Weighted clusters for the SU(3) Heisenberg model on an eight-coordinated tetragonal net, J = (0.2, 1)

SU(3) spins, each with three colours, sit on an infinite eight-coordinated tetragonal net. Its 3D cell has four sites (A1 to A4), and A1(1,0,0) is A1 shifted by (1,0,0) cells. Each cell's 16 bonds form two symmetry classes:
class 1, J₁ = 0.2: A1–A1(1,0,0), A1–A1(0,1,0), A2–A2(1,0,0), A2–A2(0,1,0), A3–A3(1,0,0), A3–A3(0,1,0), A4–A4(1,0,0), A4–A4(0,1,0) (making sheets)
class 2, J₂ = 1: A1–A2, A1–A2(−1,0,−1), A1–A3, A1–A3(0,−1,−1), A2–A4, A2–A4(0,−1,1), A3–A4, A3–A4(−1,0,1) (making separate nets)
H = Σ J Pᵢⱼ counts each bond once. Pᵢⱼ swaps two sites' colours. Bound the ground-state energy per site, e.

Bounds are rounded outwards (lower ones down, upper ones up), and a tiny safety margin can shift even round values. Unless stated otherwise, gaps and percentages come from the printed numbers.

Let p₁, p₂ be the means of ⟨P⟩ over each class. Then e = 0.4 p₁ + 2p₂. The contents of Young diagrams with at most three rows show 4p₂ ≥ −2 on a four-arm star (A1, A2, A3, A2(−1,0,−1), A3(0,−1,−1)) and 4p₁ + 4p₂ ≥ −2 on an eight-arm star. Multiplying by 0.4 and 0.1 and summing gives e ≥ −1.0000.

Any state bounds e from above. These repeat a unit along the given cell vectors, perhaps with commuting or disjoint gates on top, so that interval arithmetic can evaluate them on the infinite lattice.
optimized unit | repeated by | e ≤
eight unentangled spins | (1,1,0) (1,0,−1) (1,−1,0) | 10⁻⁶
one 10-site, one 8-site and one 6-site cluster | (2,−1,0) (1,1,1) (1,1,−1) | −0.3195
one 10-site, one 8-site and one 6-site cluster joined by eight 3-site gates | (2,−1,0) (1,1,1) (1,1,−1) | −0.4535

For Anderson's cluster bound, spread one cell's total couplings, 1.6 for p₁ and 8 for p₂, over the matching terms in a cluster, to make an operator W. Averaged over its symmetry copies, ⟨W⟩ = 4e in the ground state, so e ≥ λ/4 for its lowest eigenvalue λ. The weights can be tuned, and other terms added with weights that cancel over equivalent places, since neither changes that average. These are five of 38 clusters tried with tuned weights, each the best trade-off of bound and simplicity in its size range, except III, picked as a weaker contrast:
I, A1 with five of its eight neighbours: A1, A2(−1,0,−1), A2, A3(0,−1,−1), A3, A1(−1,0,0)
II, A1 with seven of its eight neighbours: A1, A2(−1,0,−1), A2, A3(0,−1,−1), A3, A1(−1,0,0), A1(0,−1,0), A1(0,1,0)
III, a square with four of its 24 neighbours: A1, A2, A2(1,0,0), A1(1,0,0), A4, A3(1,0,0), A3, A4(1,0,0)
IV, A1 with seven of its eight neighbours and one further site: A1, A2(−1,0,−1), A2, A3(0,−1,−1), A3, A1(−1,0,0), A1(0,−1,0), A1(0,1,0), A4(−1,−1,0)
V, A1 with its eight neighbours and two further sites: A1, A2, A3, A2(−1,0,−1), A3(0,−1,−1), A4, A4(−1,−1,0), A1(1,0,0), A1(−1,0,0), A1(0,1,0), A1(0,−1,0)

The table has certified lower bounds on e, with the number of free weights in brackets. The gap is from a row's best bound to the best trial state's energy, relative to 1.2535, that state's depth below the infinite-temperature energy 0.8.
cluster | sites | bonds by class | equal weights | tuned weights | added pair terms | added three-site terms | gap | seconds
I | 6 | 1+4 | −0.9839 | −0.9839 (3) | −0.9839 (7) | −0.9839 (13) | 42% | 0.3
II | 8 | 3+4 | −0.9460 | −0.9460 (5) | −0.9460 (17) | −0.9460 (49) | 39% | 0.5
III | 8 | 4+8 | −1.0284 | −1.0284 (2) | none free | −1.0284 (3) | 46% | 0.4
IV | 9 | 3+6 | −1.1191 | −0.9391 (7) | −0.9302 (22) | −0.9284 (65) | 38% | 5
V | 11 | 4+8 | −1.0355 | −0.9253 (1) | −0.9053 (4) | not run | 36% | 8
On V, tuned weights close 19% of the gap from −1.0355 and added pair terms 3.4%. The 6 sites of I beat the 8 of III by 0.0445.

Number the sites of V from 1 to 11. Each row's terms share its weight evenly.
for | terms | equal weight | mean in a ground state of that W | tuned weight
p₁ | 1–8, 1–9, 1–10, 1–11 | 1.6 | −0.325 | 1.6
p₂ | 1–2, 1–3, 1–4, 1–5 | 4 | −0.067 | 7.2
p₂ | 2–6, 3–6, 4–7, 5–7 | 4 | −0.839 | 0.8
Equal weights let p₂ be −0.839 on 2–6 but −0.067 on the equivalent 1–2. Tuning gives these two terms the weights 0.20 and 1.8, and both means become −0.483 in a mixture of the tuned W's lowest states. For the Young diagrams [7,3,1], [7,2,2], [6,4,1], [6,3,2], [5,5,1], W's lowest levels are −3.7010, −3.6856, −3.6509, −3.6432, −3.6263, and no other sector goes below the least of them. With these rounded weights, interval Cholesky factorization proves W ≥ −3.7010, so e ≥ −0.9253.

That optimum still tells apart operators that the lattice makes equivalent. Added terms equalize the sets (a) and (b) in turn, each the best of up to four tried, using two of the three further free weights.
set | added terms | mean just before its turn | weight
(a) | P on 1–6, 1–7 | 0.384 | −0.12
(a) | P on 2–3, 4–5 | 1.000 | 0.12
(b) | P on 6–7 | 0.541 | −0.024
(b) | P on 8–11, 9–10 | 0.850 | 0.024
The three earlier weights are now 1.6, 6.406, 1.594. With this rounding, W ≥ −3.6211, so e ≥ −0.9053, a gain of 0.02. With unrounded weights, the two steps bring 94% and 6% of the gain.

So −0.9053 ≤ e ≤ −0.4535, which is 0.4535 to 0.9053 below the unentangled state's 0.
uncertified mean | optimum of cluster V | best trial state | difference × coefficient in e
p₁ | 0.0926 | 0.1667 | 0.0296
p₂ | −0.4711 | −0.2601 | 0.4220
The last column adds up to 0.4516, which differs from cluster V's gap of 0.4518 owing to rounding.

Retuning cluster IV, without added terms, at other values of J₁ gives these bounds, beside its uncertified means:
J₁ | e ≥ | p₁ | p₂
−0.4 | −1.5827 | 0.85 | −0.45
−0.2 | −1.2608 | 0.75 | −0.48
0 | −1.0001 | 0.37 | −0.50
0.4 | −0.9322 | −0.03 | −0.45
0.6 | −0.9614 | −0.11 | −0.42
1 | −1.2518 | −0.53 | −0.10
Used as a trial state at another J₁, the original ground state has energy e + (2p₁)(J₁ − 0.2), which can't be below that row's bound. Since e ≤ −0.4535, J₁ = 1 gives p₁ ≥ (−1.2518 + 0.4535)/1.6 ≥ −0.499 and J₁ = −0.4 gives p₁ ≤ (−1.5827 + 0.4535)/(−1.2) ≤ 0.941.